The saturation field of a Heisenberg magnet on a graph of six sites and ten bonds

Site i has spin sᵢ and spin vector Sᵢ (ħ = 1). When −BΣᵢ Sᵢᶻ is added, the fully polarized state is a ground state exactly when B ≥ B*. Enclose B* for
  (a) H = S₁·S₂ + S₁·S₃ + S₂·S₃ + S₂·S₄ + S₃·S₄ + S₃·S₅ + S₃·S₆ + S₄·S₅ + S₄·S₆ + S₅·S₆, with all spins 1/2
  (b) H = S₁·S₂ + S₁·S₃ + S₂·S₃ + S₂·S₄ + S₃·S₄ + S₃·S₅ + S₃·S₆ + S₄·S₅ + S₄·S₆ + S₅·S₆, with spin 3/2 on sites 1 and 2; 1/2 on sites 3, 4, 5 and 6
  (c) H = S₁·S₂ + S₁·S₃ + S₂·S₃ + S₂·S₄ + S₃·S₄ + S₃·S₅ + S₃·S₆ + S₄·S₅ + S₄·S₆ + S₅·S₆, with spin 1 on sites 1, 2, 4, 5 and 6; 1/2 on site 3
  (d) H = S₁·S₂ + S₁·S₃ + S₂·S₃ + S₂·S₄ + S₃·S₄ + S₃·S₅ + S₃·S₆ + S₄·S₅ + S₄·S₆ + S₅·S₆, with all spins 1

Bounds are rounded outwards (lower ones down, upper ones up). Percentages come from the rounded numbers as printed.

(a) Put nᵢ = sᵢ − Sᵢᶻ ≥ 0 and let J be the couplings. Counted from the polarized state, the energy is Σ Jnᵢnⱼ + Σ (B − Σⱼ Jsⱼ)nᵢ plus the transverse exchange. With |A|² = A†A, that exchange is the cross part of W/2, where
  W = (1/4)|4S₁⁺ + S₂⁺ + S₃⁺|² + (1/44)|11S₂⁺ + 3S₃⁺ + 4S₄⁺|² + (1/3)|S₃⁺ + S₄⁺ + 3S₅⁺ + S₆⁺|² + (1/6)|S₃⁺ + S₄⁺ + 4S₆⁺|² + (1/22)|S₃⁺ + 5S₄⁺|².
The rest of W is Σ κᵢSᵢ⁻Sᵢ⁺, and Sᵢ⁻Sᵢ⁺ = nᵢ(2sᵢ + 1 − nᵢ) ≤ 2sᵢnᵢ. Both W and Σ Jnᵢnⱼ are nonnegative and can be dropped. So no number of flips lowers the energy once B ≥ Σⱼ Jsⱼ + κᵢsᵢ at every site:
site | Σⱼ Jsⱼ | κᵢ | field
1 | 1 | 4 | 3
2 | 3/2 | 1/4 + 11/4 = 3 | 3
3 | 5/2 | 1/4 + 9/44 + 1/3 + 1/6 + 1/22 = 1 | 3
4 | 2 | 4/11 + 1/3 + 1/6 + 25/22 = 2 | 3
5 | 3/2 | 3 | 3
6 | 3/2 | 1/3 + 8/3 = 3 | 3
So B* ≤ 3.

One magnon, made by Σ uᵢSᵢ⁻, lowers the energy if B < Σ Jsᵢsⱼ(uᵢ − uⱼ)²/Σ sᵢuᵢ². With u = (−1, −1, 5, −1, −1, −1),
  B* ≥ [(5/4)·6²]/[(5/2)·1² + (1/2)·5²] = 3. The bounds meet, so B* = 3.

(b) Now
  W = (1/2)|2S₁⁺ + S₂⁺ + S₃⁺|² + (1/42)|7S₂⁺ + 3S₃⁺ + 6S₄⁺|² + (1/14)|2S₃⁺ + 4S₄⁺ + 7S₅⁺ + 7S₆⁺|² + (1/2)|2S₄⁺ − S₅⁺ − S₆⁺|² + 3|S₅⁺ − S₆⁺|².
It is enough that B reach these fields:
site | Σⱼ Jsⱼ | κᵢ | field
1 | 2 | 2 | 5
2 | 5/2 | 1/2 + 7/6 = 5/3 | 5
3 | 9/2 | 1/2 + 3/14 + 2/7 = 1 | 5
4 | 3 | 6/7 + 8/7 + 2 = 4 | 5
5 | 3/2 | 7/2 + 1/2 + 3 = 7 | 5
6 | 3/2 | 7/2 + 1/2 + 3 = 7 | 5
So B* ≤ 5.

With u = (−1, −1, 8, −1, −1, −1),
  B* ≥ [(9/4)·9²]/[(9/2)·1² + (1/2)·8²] = 729/146 ≥ 4.9931.

Hence 4.9931 ≤ B* ≤ 5, a gap of 0.14% of the lower bound. Numerically (uncertified) B* ≈ 5.00000, so the lower bound has all of the slack.

(c) Now
  W = (1/4)|4S₁⁺ + S₂⁺ + S₃⁺|² + (1/44)|11S₂⁺ + 3S₃⁺ + 4S₄⁺|² + (1/3)|S₃⁺ + S₄⁺ + 3S₅⁺ + S₆⁺|² + (1/6)|S₃⁺ + S₄⁺ + 4S₆⁺|² + (1/22)|S₃⁺ + 5S₄⁺|².
It is enough that B reach these fields:
site | Σⱼ Jsⱼ | κᵢ | field
1 | 3/2 | 4 | 11/2
2 | 5/2 | 1/4 + 11/4 = 3 | 11/2
3 | 5 | 1/4 + 9/44 + 1/3 + 1/6 + 1/22 = 1 | 11/2
4 | 7/2 | 4/11 + 1/3 + 1/6 + 25/22 = 2 | 11/2
5 | 5/2 | 3 | 11/2
6 | 5/2 | 1/3 + 8/3 = 3 | 11/2
So B* ≤ 11/2.

With u = (−1, −1, 8, −1, −1, −1),
  B* ≥ [(5/2)·9²]/[5·1² + (1/2)·8²] = 405/74 ≥ 5.4729.

Hence 5.4729 ≤ B* ≤ 5.5, a gap of 0.50% of the lower bound. Numerically B* ≈ 5.5000, so the lower bound has all of the slack.

(d) Now
  W = (1/4)|4S₁⁺ + S₂⁺ + S₃⁺|² + (1/44)|11S₂⁺ + 3S₃⁺ + 4S₄⁺|² + (1/3)|S₃⁺ + S₄⁺ + 3S₅⁺ + S₆⁺|² + (1/6)|S₃⁺ + S₄⁺ + 4S₆⁺|² + (1/22)|S₃⁺ + 5S₄⁺|².
It is enough that B reach these fields:
site | Σⱼ Jsⱼ | κᵢ | field
1 | 2 | 4 | 6
2 | 3 | 1/4 + 11/4 = 3 | 6
3 | 5 | 1/4 + 9/44 + 1/3 + 1/6 + 1/22 = 1 | 6
4 | 4 | 4/11 + 1/3 + 1/6 + 25/22 = 2 | 6
5 | 3 | 3 | 6
6 | 3 | 1/3 + 8/3 = 3 | 6
So B* ≤ 6.

With u = (−1, −1, 5, −1, −1, −1),
  B* ≥ [5·6²]/[5·1² + 5²] = 6. The bounds meet, so B* = 6.